Bounds on the magnetization curve of the mixed-spin (1/2, 1) Heisenberg antiferromagnet on the triangle-decorated quartz net, J = (1, 3/4)

Spins 1/2 (A sites) and 1 (B sites) sit on the infinite quartz net with an extra site joined to both ends of every bond. Its 3D cell has nine sites (A1 to A3, B1 to B6), and A2(0,−1,0) is A2 shifted by (0,−1,0) cells. Each cell's 18 bonds form two symmetry classes:
class 1, J₁ = 1: A1–A2, A1–A2(0,−1,0), A1–A3, A1–A3(−1,−1,0), A2–A3(0,0,1), A2–A3(−1,0,1) (original bonds, making a connected net)
class 2, J₂ = 3/4: A1–B1, A1–B2, A1–B3, A1–B4, A2–B2, A2–B4(0,1,0), A2–B5, A2–B6, A3–B1(1,1,0), A3–B3, A3–B5(0,0,−1), A3–B6(1,0,−1) (making a connected net)
H = Σ J Sᵢ·Sⱼ − h Σ Sᶻᵢ counts each bond once, with ħ = 1. Bound the ground-state energy per site e at every h ≥ 0, and the field h* at which all spins become polarized.

Decimal bounds and ranges are rounded outwards (lower ends down, upper ends up), the cone's coefficient of sin²θ up and its highest h down. Gaps and the trial energy's size come from the rounded bounds.

Let c₁, c₂ be the mean of ⟨S·S⟩ over each class, and m that of ⟨Sᶻ⟩, which by site letter is m = (1/3)m(A) + (2/3)m(B). Then e = (2/3)c₁ + c₂ − hm. A piece with total spin T has Tᶻ ≤ T, so any rising line under its levels, plotted against T, is an operator inequality in Tᶻ. Averaged over the piece's symmetry copies, it holds for these means in any state. S₁, S₂, … are a piece's spins as listed, and a sum of spins shares its letter with its quantum number.

The bond A1–A2 has levels −3/4, 1/4 at T = 0, 1, so c₁ ≥ max[−3/4, 2m(A) − 3/4].
The bond A1–B1 has levels −1, 1/2 at T = 1/2, 3/2, so c₂ ≥ max[−1, (3/2)m(A) + (3/2)m(B) − 7/4].
(a) On the triangle {A1, A2, B2}, T = S₁+S₂+S₃ gives S₁·S₂ + S₁·S₃ + S₂·S₃ = (1/2)T(T+1) − 7/4. Its lowest level for each T is −7/4, −3/4, 5/4 at T = 0, 1, 2, and Tᶻ averages to 2m(A) + m(B). So
  c₁ + 2c₂ ≥ max[−7/4, 2m(A) + m(B) − 7/4, 4m(A) + 2m(B) − 11/4].
(b) On the four-arm star {A1, A2, A3, A2(0,−1,0), A3(−1,−1,0)}, K = S₂+S₃+S₄+S₅ and T = S₁+K give S₁·K = (1/2)T(T+1) − (1/2)K(K+1) − 3/8. Its lowest level for each T is −1, −3/2, 1 at T = 1/2, 3/2, 5/2, and Tᶻ averages to 5m(A). So
  4c₁ ≥ max[−3/2, (25/2)m(A) − 21/4].
(c) On the four-arm star {A1, B1, B2, B3, B4}, K = S₂+S₃+S₄+S₅ and T = S₁+K give S₁·K = (1/2)T(T+1) − (1/2)K(K+1) − 3/8. Its lowest level for each T is −1, −3/2, −2, −5/2, 2 at T = 1/2, 3/2, 5/2, 7/2, 9/2, and Tᶻ averages to m(A) + 4m(B). So
  4c₂ ≥ max[−5/2, (9/2)m(A) + 18m(B) − 73/4].
(d) On the triangle {B1, A1, A3(−1,−1,0)}, K = S₂+S₃ and T = S₁+K give S₁·K + 2S₂·S₃ = (1/2)T(T+1) + (1/2)K(K+1) − 5/2. Its lowest level for each T is −3/2, −3/2, 3/2 at T = 0, 1, 2, and Tᶻ averages to 2m(A) + m(B). So
  2c₁ + 2c₂ ≥ max[−3/2, 6m(A) + 3m(B) − 9/2].

Minimizing e under these, with c₁ ≤ 1/4, c₂ ≤ 1/2, |m(A)| ≤ 1/2 and |m(B)| ≤ 1, gives a broken line:
h | optimal c₁, c₂ | optimal m(A), m(B) | e ≥
0 to 3/2 | −1/8, −5/8 | −2/7, 53/56 | −17/24 − (15/28)h
3/2 to 63/20 | −3/8, −3/8 | −11/63, 491/504 | −5/8 − (149/252)h
63/20 to 9/2 | −3/8, −3/16 | 1/63, 61/63 | −7/16 − (41/63)h
9/2 to 6 | −3/8, 11/112 | 1/7, 1 | −17/112 − (5/7)h
6 to 7 | −3/8, 3/16 | 3/16, 1 | −1/16 − (35/48)h
above 7 | 1/4, 1/2 | 1/2, 1 | 2/3 − (5/6)h
As e is concave in h, and its slope is at least −5/6, only the corners need proof, each by a positive combination of the inequalities. For example:
  h = 0: e = (1/3)c₂ + (2/3)(c₁ + c₂) ≥ −5/24 − 1/2 = −17/24
  h = 9/2: e = (3/14)(c₁ + 2c₂ − 4m(A) − 2m(B)) + (19/42)c₁ + (1/14)(8c₂ − 9m(A) − 36m(B)) ≥ −33/56 − 19/112 − 73/28 = −377/112
  h = 7: e = (11/3)(−m(B)) + (1/6)(c₁ − 2m(A)) + (1/2)(c₁ + 2c₂ − 4m(A) − 2m(B)) ≥ −11/3 − 1/8 − 11/8 = −31/6

Trial states give upper bounds. In the cone state the spins have azimuth 0° at A1, 90° at A2, 90° at A3, 135° at B1, 225° at B2, 225° at B3, 225° at B4, 315° at B5, 225° at B6, advancing by 180°, 0° and 90° per cell along the axes, and one polar angle θ. So e ≤ −0.3535 sin²θ + (2/3) cos²θ − (5/6)h cos θ, which is least at cos θ ≈ 0.4084 h, up to 1.
State 1 has A1, A2 and A3 down and the rest up: c₁ = 1/4, c₂ = −1/2 and m = 1/2, so e ≤ −1/3 − (1/2)h.
State 2 has A1 and A2 down and the rest up: c₁ = −1/12, c₂ = −1/6 and m = 11/18, so e ≤ −2/9 − (11/18)h.
State 3 has A1 down and the rest up: c₁ = −1/12, c₂ = 1/6 and m = 13/18, so e ≤ 1/9 − (13/18)h.
State 4 has all spins up: c₁ = 1/4, c₂ = 1/2 and m = 5/6, so e ≤ 2/3 − (5/6)h.

The pieces are added one at a time below. Gaps are relative to 0.353, the size of the trial energy at h = 0. The last column is what the inequalities allow once e is at most the trial energy, before that is rounded.
h | e ≥ from bonds | with (a) | with (b) | with (c) | with (d) | e ≤ | gap | m over its saturated value
0 | −1.500 | −1.000 | −0.938 | −0.875 | −0.709 | −0.353 (cone) | 101% | ≤ 0.81
1 | −2.000 | −1.500 | −1.438 | −1.387 | −1.245 | −0.833 (state 2) | 117% | 0.15 to 0.87
2 | −2.500 | −2.000 | −1.938 | −1.899 | −1.808 | −1.444 (state 2) | 103% | 0.44 to 0.90
3 | −3.000 | −2.500 | −2.438 | −2.411 | −2.399 | −2.055 (state 3) | 97% | 0.53 to 0.94
4 | −3.500 | −3.167 | −3.105 | −3.041 | −3.041 | −2.777 (state 3) | 75% | 0.62 to 0.96
5 | −4.084 | −3.834 | −3.771 | −3.724 | −3.724 | −3.500 (state 4) | 63% | 0.68 to 1.00
6 | −4.750 | −4.500 | −4.438 | −4.438 | −4.438 | −4.333 (state 4) | 30% | 0.77 to 1.00

Above h = 7 the lower bound equals the polarized state's energy, so h* ≤ 7. The cone is lower than that state up to h = 2.448. Small tilts εu, with u = 1, −1, −1, 0, 0, 0, 0, 0, 0 on A1, A2, A3, B1, B2, B3, B4, B5, B6 and reversed with each step along the third axis, do better. As Σ(uᵢ − uⱼ)² is 24 and 12 by class, they change a cell's energy by ε²/2 times hΣSᵢuᵢ² − ΣJSᵢSⱼ(uᵢ − uⱼ)² = (3/2)h − 21/2, which is negative for h < 7. So h* = 7 exactly.